A one-dimensional cluster A₂B₂ with contact forces

The real line holds two bosons A of mass 5 and two bosons B of mass 9. H = Σpᵢ²/2mᵢ + Σgᵢⱼδ(xᵢ − xⱼ) over six pairs (ħ = 1), where g(AA) = 1, g(AB) = −2 and g(BB) = −2. Is A₂B₂ stable, and where is the bottom E of its spectrum?

Decimal bounds, including those on the margin of stability, are rounded outwards (lower ones down, upper ones up). Percentages come from the printed bounds.

A pair of reduced mass μ has the cusp exp(−κ|x|), with κ = −μg: κ(AA) = −1 × 5/2 = −5/2, κ(AB) = 2 × 45/14 = 45/7 and κ(BB) = 2 × 9/2 = 9. So AB is bound at −½ × 45/7 × 2 = −45/7 and B₂ is bound at −½ × 9 × 2 = −9.

Hall–Post: the internal kinetic energy is the sum of the pairs' relative ones with weights (mᵢ + mⱼ)/28, and each weight divides that pair's energy. Dropping the AA repulsion leaves E ≥ −4 × (45/7)/(1/2) − 9/(9/14) = −458/7 ≥ −65.4286.

Barta: E is at least the least Hψ/ψ of any positive ψ. The product ψ of the six cusps cancels every δ, and decays in each gap at the rate a = Σκ of the pairs spanning it. With vᵢ = −∂ᵢ ln ψ/mᵢ, the four orderings up to reflection have
ordering | a | v | Hψ/ψ = −Σ½mv² | probability, rounded to sum to 1
AABB | 145/14, 180/7, 153/7 | −29/14, −43/14, 3/7, 17/7 | −4205/392 − 9245/392 − 81/98 − 2601/98 = −1727/28 | 0.2472
ABAB | 145/14, 271/14, 153/7 | −29/14, −1, −1/2, 17/7 | −4205/392 − 9/2 − 5/8 − 2601/98 = −1187/28 | 0.3284
ABBA | 145/14, 271/14, 145/14 | −29/14, −1, 1, 29/14 | −4205/392 − 9/2 − 9/2 − 4205/392 = −5969/196 | 0.3466
BAAB | 153/7, 271/14, 153/7 | −17/7, 1/2, −1/2, 17/7 | −2601/98 − 5/8 − 5/8 − 2601/98 = −10649/196 | 0.0778
The least value, in AABB, proves E ≥ −1727/28 ≥ −61.6786. The probabilities go as 1/Πa, halved for ABBA and BAAB with no separate mirror image, and averaging with their unrounded values gives E ≤ −43.9525.

The v need not be a gradient. Squaring ∂ᵢ + mᵢvᵢ proves E ≥ −max Σ½mv² whenever the separation speeds of two neighbours, before and after their exchange, add up to at least −2g: −2 for AA, 4 for AB and 4 for BB. The optimum rounds to this, with v reversed and negated in mirror images.
ordering | v | Σ½mv²
AABB | −1.63, −2.63, 0.18, 2.18 | 45.4661
ABAB | −2.39, −1.11, 0.08, 2.38 | 45.3305
ABBA | −2.7, −1, 1, 2.7 | 45.45
BAAB | −2.22, 0.5, −0.5, 2.22 | 45.6056
In AABB, for instance, AA has 2 × (−1) = −2, AB has 2.81 + 1.19 = 4 with ABAB and BB has 2 × 2 = 4. Hence E ≥ −45.6056.

For an upper bound, let the rate in a gap depend freely on the two groups that it separates: a = 11.6 for A–AB₂, 21.1 for B–A₂B, 24.1 for A₂–B₂ and 20.7 for AB–AB.
ordering | probability, rounded to sum to 1 | v | Σ½mv² | contacts Σga
AABB | 0.2822 | −2.32, −2.5, 1/3, 211/90 | 54.31 | 11.6 − 48.2 − 42.2 = −78.8
ABAB | 0.3286 | −2.32, −91/90, −0.08, 211/90 | 42.81 | −23.2 − 41.4 − 42.2 = −106.8
ABBA | 0.2989 | −2.32, −91/90, 91/90, 2.32 | 36.11 | −23.2 − 41.4 − 23.2 = −87.8
BAAB | 0.0903 | −211/90, 0.08, −0.08, 211/90 | 49.50 | −42.2 + 20.7 − 42.2 = −63.7
The unrounded entries give E ≤ −44.6675, and sums of 3, 8 and 24 such functions, with identical particles told apart and then symmetrized, give −44.8870, −44.9515 and −44.9646 (1.3 s).

Against E ≤ −44.9646, relative gaps are 46% for Hall–Post, 37% for Barta and 1.0% for the unrounded v, whose bound is −45.4319 (10 ms). Dropping the AA repulsion lowers that to −50.601. Uncertified, the optimum's multipliers (and the trial state) give probability 0.320 (0.332) to ABAB, 0.330 (0.301) to AABB and 0.255 (0.279) to ABBA, the trial state's three likeliest orderings, while ⟨δ⟩ is 4.35 (4.86) for AA, 8.85 (8.81) for AB and 12.20 (12.17) for BB.

The same bound on the fragments gives thresholds of at least −29.0698 for A + AB₂, −90/7 for AB + AB, at least −10.9290 for B + A₂B and −9 for A₂ + B₂. So A₂B₂ is stable, by at least 15.8948, or about 35% of |E|.